Enclosing the natural occupation numbers of NH₂CHCHCHCHBH₂

C₄H₈BN is the planar all-trans zigzag NH₂–CH–CH–CH–CH–BH₂, numbered 1 to 6 in that order. Its chain bonds lie in the yz plane at ±30° to +y, with the even atoms towards +z, and all its angles are 120°. It has N1–C2 = 1.36, C2–C3 = 1.37, C3–C4 = 1.44, C4–C5 = 1.38, C5–B6 = 1.52, N–H = 1.01, C–H = 1.09 and B–H = 1.19 Å. Ĥ is the Coulomb Hamiltonian of 6 π electrons (38 more are frozen) in 6 orbitals: π₁² π₂² π₃² of Hartree–Fock (RHF) in cc-pVDZ, and the 3 virtual π combinations closest to the STO-3G space. Its rounded integrals define a finite-basis problem, not the continuum one. Energies are in mEh, with totals counted from E(RHF) = −235.230 Eh. The Fock levels are π₁ −525 (56% on N1), π₂ −407 (34% on C4), π₃ −275 (31% on C5), π₄ 166 (34% on B6), π₅ 314 (35% on B6) and π₆ 422 (31% on C5). Percentages are uncertified weights of orbitals on atoms and, below, of vectors in excitations i → a of the RHF determinant (only the largest are listed).

ψ is the lowest of 175 ¹A′ states (in Cs), and n₁ ≥ … ≥ n₆ are the eigenvalues of its spin-summed one-electron density matrix. Given sharp floors L under its energy and β under the next level, bound them from the energies E and occupations of trial states φ: configuration interaction truncated by excitation rank. Bounds are rounded outwards. Widths are taken from the printed bounds; other table entries, intermediate steps and diagnostics use unrounded values.

As an exception, sums of occupations come from their rounded bounds. The margin (±) from Weyl's inequality is rounded up.

The second ¹A′ level (86% π₃ → π₄), rounded down, is β = 209. A verified Cholesky factorization of Ĥ − β plus a rank-one term proves that only ψ lies below it (this step needs the whole matrix, and is not timed below). A converged Temple bound gives L ≈ −42.20141. By Eckart, the angle between φ and ψ has sin²θ ≤ (E − L)/(β − L). Half of any orbital's occupation is a probability, sin²α, and no measurement separates two states by more than their angle, so α moves by at most θ. By min–max this holds for each n_k.

CISD lies 1.2831 above L, so θ ≤ arcsin √(1.2831/251.201) ≈ 0.0716. Its n₄ = 0.0649 has α = 0.1811, so ψ's lies between 2 sin²(0.1811 − θ) and 2 sin²(0.1811 + θ), in [0.023, 0.125]. Its n₃ = 1.9376 has α = 1.3932, so ψ's lies between 2 sin²(1.3932 − θ) and 2 sin²(1.3932 + θ), in [1.878, 1.978]. Weyl's inequality with the trace distance gives only n₄ = 0.0649 ± 0.143, which does not even prove it positive. The last column divides by the uncertified true n₄ = 0.0701.
φ | dimension | ms to find φ | E − L | θ ≤ | true θ (uncertified) | n₃ of φ | of ψ | n₄ of φ | of ψ | width/n₄
RHF | 1 | <0.1 | 42.2 | 0.423 | 0.25 | 2 | [1.664, 2] | 0 | [0, 0.336] | 4.8
CISD | 55 | 0.2 | 1.28 | 0.0716 | 0.032 | 1.9376 | [1.878, 1.978] | 0.0649 | [0.023, 0.125] | 1.5
CISDT | 120 | 0.4 | 0.982 | 0.0626 | 0.026 | 1.9367 | [1.885, 1.974] | 0.0658 | [0.028, 0.118] | 1.3
CISDTQ | 165 | 0.7 | 0.000462 | 0.00136 | 0.00042 | 1.9325 | [1.9315, 1.9335] | 0.0701 | [0.0690, 0.0711] | 0.030
CISDTQ5 | 174 | 0.8 | 5.19×10⁻⁵ | 0.000455 | 0.00013 | 1.9325 | [1.93216, 1.93283] | 0.0701 | [0.06975, 0.07042] | 0.0096

With CISDTQ5's θ ≤ 0.000455:
occupation | φ's natural orbital | in φ | α | in ψ
n₁ | 75% π₁ | 1.99663 | 1.52972 | [1.99655, 1.99671]
n₂ | 74% π₂ | 1.95712 | 1.42385 | [1.95686, 1.95739]
n₃ | 86% π₃ | 1.93249 | 1.38603 | [1.93216, 1.93283]
n₄ | 74% π₄ | 0.07008 | 0.18831 | [0.06975, 0.07042]
n₅ | 59% π₆ | 0.04091 | 0.14352 | [0.04065, 0.04118]
n₆ | 40% π₅ | 0.00276 | 0.03713 | [0.00268, 0.00283]

The weak occupations, from n₄ on, add up to [0.1130, 0.1145], while 6 less the others gives [0.1130, 0.1145]. Between 0.02 and 1.98, a common rule for choosing active orbitals, lie n₂ to n₅, and provably no others. Lowering L by 0.1 would widen n₄ to [0.056, 0.086], by 1 to [0.031, 0.124] and by 10 to [0, 0.283].

Varying C2–C3, with new orbitals, CISDTQ5 gives:
C2–C3 | E − L | β − L | θ ≤ | n₃ of φ | of ψ | n₄ of φ | of ψ
1.37 Å | 5.19×10⁻⁵ | 251 | 0.000455 | 1.9325 (π₃) | [1.93216, 1.93283] | 0.0701 (π₄) | [0.06975, 0.07042]
1.50 Å | 0.000109 | 229 | 0.000690 | 1.9272 (π₃) | [1.9266, 1.9277] | 0.0758 (π₄) | [0.0752, 0.0764]
1.60 Å | 0.000191 | 209 | 0.000955 | 1.9254 (π₃) | [1.9246, 1.9261] | 0.0777 (π₄) | [0.0770, 0.0785]

So n₄ rises at each step from 1.37 Å to 1.60 Å.